The transverse-field Ising model on a ring of 10 with one edge capped, at Γ = 0.5

With Pauli matrices on 11 sites, H = C − Γ Σ Xᵢ and C = Σ J ZᵢZⱼ over 12 bonds:
J = 1 on 1–2, 1–10, 1–11, 2–3, 2–11, 3–4, 4–5, 5–6, 6–7, 7–8, 8–9, 9–10
Bound the lowest energy E₀.

Bounds are rounded outwards (lower ones down, upper ones up), and the values g(b) are rounded down before they are summed. Errors come from the printed bounds.

C is least, −10, in 4 configurations, such as {1,3,5,7,9} down, which frustrates 2–11. So −10 − 11×0.5 = −15.5 ≤ E₀ ≤ −10. Give each site half of its bonds' energy, of size at most ½Σ|J|. Xᵢ anticommutes with that, so E₀ ≥ −9×√(0.5² + 1²) − 2×√(0.5² + 1.5²) ≥ −13.225. That ignores frustration. Sharing out only 0.7C, and bounding the rest by C's minimum, E₀ ≥ −0.3×10 − 9×√(0.5² + 0.7²) − 2×√(0.5² + 1.05²) ≥ −13.069.

No off-diagonal element is positive, so E₀ ≥ min Hψ/ψ over configurations, for any ψ > 0 (Barta). Take ψ = r^(C/2) with r = 0.53. If flipping site i raises C by 2bᵢ, then Hψ/ψ = Σ g(bᵢ) with g(b) = −b/2 − 0.5×0.53ᵇ, which is at least −1.575 at b = 3, −1.141 at 2, −0.765 at 1, −0.5 at 0, −0.444 at −1, −0.78 at −2, −1.859 at −3. The worst configuration at each value of C:
C | configurations | down spins of the worst | Hψ/ψ
−10 | 4 | {1,3,5,7,9} | g(3) + 8g(2) + g(1) + g(0) ≥ −11.968
−8 | 18 | {1,2,3,5,7,9} | 8g(2) + g(1) + g(0) + g(−1) ≥ −10.837
−6 | 144 | {2,4,6,8} | g(3) + 6g(2) + 2g(0) + g(−1) + g(−2) ≥ −10.645
−4 | 186 | {3,5,7,9} | 7g(2) + g(0) + g(−1) + g(−2) + g(−3) ≥ −11.57
−2 | 504 | {2,4,6} | g(3) + 4g(2) + 2g(0) + g(−1) + 3g(−2) ≥ −9.923
0 | 420 | {4,6,8} | 5g(2) + 2g(0) + 2g(−2) + 2g(−3) ≥ −11.983
2 | 336 | {2,4} | g(3) + 2g(2) + 2g(0) + g(−1) + 5g(−2) ≥ −9.201
4 | 324 | {4,6} | 3g(2) + 2g(0) + 4g(−2) + 2g(−3) ≥ −11.261
6 | 36 | {1} | g(3) + 2g(0) + g(−1) + 7g(−2) ≥ −8.479
8 | 74 | {4} | g(2) + 2g(0) + 6g(−2) + 2g(−3) ≥ −10.539
12 | 2 | {} | 9g(−2) + 2g(−3) ≥ −10.738
So Barta's bound is E₀ ≥ −11.983.

The eigenvector certifies −11.16977 ≤ E₀ ≤ −11.16976. It has mean X ≈ 0.34, and weight ≈ 0.82 on the 4 minima of C. Optimized Barta and Rayleigh bounds, with sizes counted after symmetry, and errors from that upper end relative to the 1.16976 that it gains below −10:
  log ψ ∝ C (1 parameter): −11.965 (68%) and −10.679 (42%)
  a weight per bond (7 parameters): −11.718 (47%) and −10.785 (33%)
  + ZᵢZⱼ at distance 2 (13 parameters): −11.297 (11%) and −11.070 (8.5%)
  + all ZᵢZⱼ (30 parameters): −11.216 (4.0%) and −11.146 (2.0%)
  + any function of each bᵢ (31 parameters): −11.215 (3.9%) and −11.146 (2.0%)
Minimizing ⟨H⟩ subject only to ⟨O†O⟩ ≥ 0 needs no enumeration. It gives −11.485 (27%; 96 moments) with O spanned by 1 and single Paulis, −11.393 (19%; 179 moments) with bond ZZ too and −11.182 (1.0%; 986 moments, 0.3 s) with all bond strings.

The two simple lower bounds at other fields, each retuned, with wC shared out among the sites and the rest bounded by C's minimum:
Γ | w | anticommutation ≥ | r | Barta ≥ | E₀ ≤
0.25 | 0.35 | −11.54 | 0.414 | −10.72 | −10.41
1 | 1 | −16.34 | 0.666 | −15.51 | −13.94
3 | 1 | −35.17 | 0.8524 | −34.86 | −33.96
10 | 1 | −110.68 | 0.9517 | −110.60 | −110.29